Ising model on the checkerboard lattice, with J₁, J₂, J₂′ and Y

The infinite checkerboard lattice consists of the integer points (x, y) with x + y odd, with metric R² = x² + y². Only symmetries that also keep the grid of points with x and y both even count. Each site has a spin σ = ±1, and H = Σ J σᵢσⱼ + Σ Y σᵢσⱼσₖσₗ, counting each pair once, with couplings labelled by symmetry class. Y acts on every image of the 4-site cluster (−1,0), (1,0), (0,1), (1,2) (4 per site).

class | R² | example | pairs per site
1 | 2 | (1,0) to (0,1) | 2
2 | 4 | (−1,0) to (1,0) | 1
2′ | 4 | (0,1) to (2,1) | 1

Bound the ground-state energy per site, E₀, for (J₁, J₂, J₂′, Y) = (3, 1, 1, −1), (−3, 2, −1, 1), (10, −8, 11, −4), (−4, 4, −3, 1) and (−3, 1, 1, −1).

With spatial averages C = ⟨σᵢσⱼ⟩ and U = ⟨σᵢσⱼσₖσₗ⟩, the energy per site is E = 2J₁C₁ + J₂C₂ + J₂′C₂′ + 4YU. An inequality that holds in every state of a small cluster can be averaged over all the cluster's symmetry images. That makes it a linear constraint on these moments in any configuration, periodic or not. Below, a, b, c, … are the values on a cluster's sites, in order, and brackets give the classes of their pairs. Each step adds a constraint that the last optimum violates, and minimizes E again. The steps were picked from a wider search, with the final certificate known.

For (3, 1, 1, −1), E = 6C₁ + C₂ + C₂′ − 4U. Term by term, E ≥ −12 at the moments (C₁, C₂, C₂′, U) = (−1, −1, −1, 1).
On the right triangle a (1,0), b (0,1), c (2,1) [ab, ac in class 1; bc in 2′], ⟨(a+b+c)²⟩ = 3 + 4C₁ + 2C₂′ ≥ 1, as the sum is odd, so L₁ = 1 + 2C₁ + C₂′ ≥ 0. It was −2 at the last optimum; now linear programming gives E ≥ −10 at (−1, −1, 1, 1).
On the right triangle a (−1,0), b (1,0), c (0,1) [ac, bc in 1; ab in 2], (a+b+c)² ≥ 1 gives L₂ = 1 + 2C₁ + C₂ ≥ 0. It was −2; now E ≥ −8 at (−1, 1, 1, 1).
On a (−1,0), b (1,0), c (0,1), d (1,2), add these lines, whose means follow the arrows:
  ac → C₁
  −bd → −C₂′
  −abcd → −U
Over 2⁴ states the least sum is −1, so L₃ = 1 + C₁ − C₂′ − U ≥ 0. It was −2; now E ≥ −20/3 at (−1/3, −1/3, −1/3, 1).
On the centred square a (0,−1), b (2,−1), c (1,0), d (0,1), e (2,1), add:
  ab + de → 2C₂′
  −(abcd + abce + acde + bcde) → −4U
Over 2⁵ states the least sum is −2, so L₄ = 1 + C₂′ − 2U ≥ 0. It was −4/3; now E ≥ −5 at (−1/2, 0, 0, 1/2).
The certificate is E + 5 = (5/4)L₁ + L₂ + (3/2)L₃ + (5/4)L₄, in which no term is negative. From above, a search of periodic cells suggests σ = −1 only where 3x + y ≡ 1, 3 mod 8 (8-site cell). Per cell 12 of 16, 4 of 8 and 4 of 8 pairs are antiparallel, which matches the optimum, so E₀ = −5.
Relative to the ordering energy (a uniformly random configuration’s energy minus this one’s), 5, the gap went 140%, 100%, 60%, 33%, 0, and dropping one constraint reopens it to 33% (L₁), 20% (L₂), 60% (L₃) or 33% (L₄). For general couplings the multipliers are (3J₁ − 3J₂ + J₂′ + 2Y)/4 on L₁, J₂ on L₂, (J₁ − J₂ − J₂′ − 2Y)/2 on L₃ and (J₂ + J₂′ − J₁ − 6Y)/4 on L₄. Varying Y alone, the proof holds for −7/2 ≤ Y ≤ −1/6. Above −1/6 the structure is beaten by σ = −1 only where x ≡ 1 mod 2 (2-site cell), with moments (−1, 1, 1, −1).

For (−3, 2, −1, 1), E = −6C₁ + 2C₂ − C₂′ + 4U. With L₁ to L₄, E ≥ −13 at (1, −1, 1, −1).
On the sites of L₂, (a+b−c)² ≥ 1 gives L₅ = 1 − 2C₁ + C₂ ≥ 0. It was −2; now E ≥ −9 at (1, 1, 1, −1).
On the sites of L₃, add:
  −ac → −C₁
  −bd → −C₂′
  abcd → U
Over 2⁴ states the least sum is −1, so L₆ = 1 − C₁ − C₂′ + U ≥ 0. It was −2; now E ≥ −7 at (1, 1, −1, −1).
On the sites of L₁, (b+c−a)² ≥ 1 gives L₇ = 1 − 2C₁ + C₂′ ≥ 0. It was −2; now E ≥ −19/3 at (1/3, −1/3, −1/3, −1).
On the sites of L₄, add:
  ad + be → 2C₂
  abcd + abce + acde + bcde → 4U
Over 2⁵ states the least sum is −2, so L₈ = 1 + C₂ + 2U ≥ 0. It was −4/3; now E ≥ −5 at (1/2, 0, 0, −1/2).
The certificate is E + 5 = L₅ + 2L₆ + L₇ + L₈. Take σ = −1 only where x − y ≡ 1, 3 mod 8 (8-site cell). Per cell 4 of 16, 4 of 8 and 4 of 8 pairs are antiparallel, which matches the optimum, so E₀ = −5.
Relative to the ordering energy, 5, the gap went 160%, 80%, 40%, 27%, 0, and dropping one constraint reopens it to 27% (L₅), 80% (L₆), 40% (L₇) or 27% (L₈). The simpler choice of σ = +1 everywhere has moments (1, 1, 1, 1), so the certificate's nonzero term is L₈ = 4, and it lies 4 above the lower bound.

For (10, −8, 11, −4), E = 20C₁ − 8C₂ + 11C₂′ − 16U. With L₁ to L₈, E ≥ −26 at (−1/2, 1, 0, 1/2).
On the sites of L₃, add:
  cd → C₁
  −ab → −C₂
  −abcd → −U
Over 2⁴ states the least sum is −1, so L₉ = 1 + C₁ − C₂ − U ≥ 0. It was −1; now E ≥ −19 at (0, 1, −1, 0).
The certificate is E + 19 = (13/2)L₁ + (9/2)L₄ + 7L₉ + (1 − C₂). Take σ = −1 only at (1,0), (3,0), (0,1), (0,3), with periods (4,0), (0,4) (8-site 2×2 cell). Per cell 8 of 16, 0 of 8 and 8 of 8 pairs are antiparallel, which matches the optimum, so E₀ = −19.
Relative to the ordering energy, 19, the gap went 37%, 0, and dropping one constraint reopens it to 42% (L₁), 42% (L₄) or 37% (L₉). For general couplings the multipliers are (J₁ + J₂′ + 2Y)/2 on L₁, (J₂′ − J₁ − 2Y)/2 on L₄, J₁ − J₂′ − 2Y on L₉ and J₂′ + 2Y − J₁ − J₂ on (1 − C₂). Varying Y alone, the proof holds for −9/2 ≤ Y ≤ −1/2. Below −9/2 the structure is beaten by σ = −1 only where 3x + y ≡ 1, 3 mod 8 (8-site cell), with moments (−1/2, 0, 0, 1/2).

For (−4, 4, −3, 1), E = −8C₁ + 4C₂ − 3C₂′ + 4U. With L₁ to L₉, E ≥ −7 at (0, −1, 1, 0).
The certificate is E + 7 = (5/2)L₅ + 3L₆ + (1/2)L₈ + (1 + C₂). Take σ = −1 only at (1,0), (0,1), (2,1), (1,2), with periods (4,0), (0,4) (8-site 2×2 cell). Per cell 8 of 16, 8 of 8 and 0 of 8 pairs are antiparallel, which matches the optimum, so E₀ = −7.
Relative to the ordering energy, 7, dropping one constraint reopens the gap to 57% (L₅), 57% (L₆) or 14% (L₈). As C₁ = −(1/2)L₅ + (1/2)(1 + C₂), any configuration within ε of E₀ has −(1/5)ε ≤ C₁ ≤ (1/2)ε.

For (−3, 1, 1, −1), E = −6C₁ + C₂ + C₂′ − 4U. With L₁ to L₉, E ≥ −8 at (1, 1, 1, 1).
The certificate is E + 8 = L₄ + L₅ + 4(1 − C₁) + 2(1 − U). Take σ = +1 everywhere. Per cell 0 of 4, 0 of 2 and 0 of 2 pairs are antiparallel, which matches the optimum, so E₀ = −8.
Relative to the ordering energy, 8, dropping one constraint reopens the gap to 25% (L₅). Dropping just L₄ costs nothing. For general couplings the multipliers are J₂′ on L₄, J₂ on L₅, −2J₁ − 2J₂ on (1 − C₁) and −2J₂′ − 4Y on (1 − U). Varying Y alone, the proof holds for Y ≤ −1/2.

The searches whose results were kept took 0.5 s.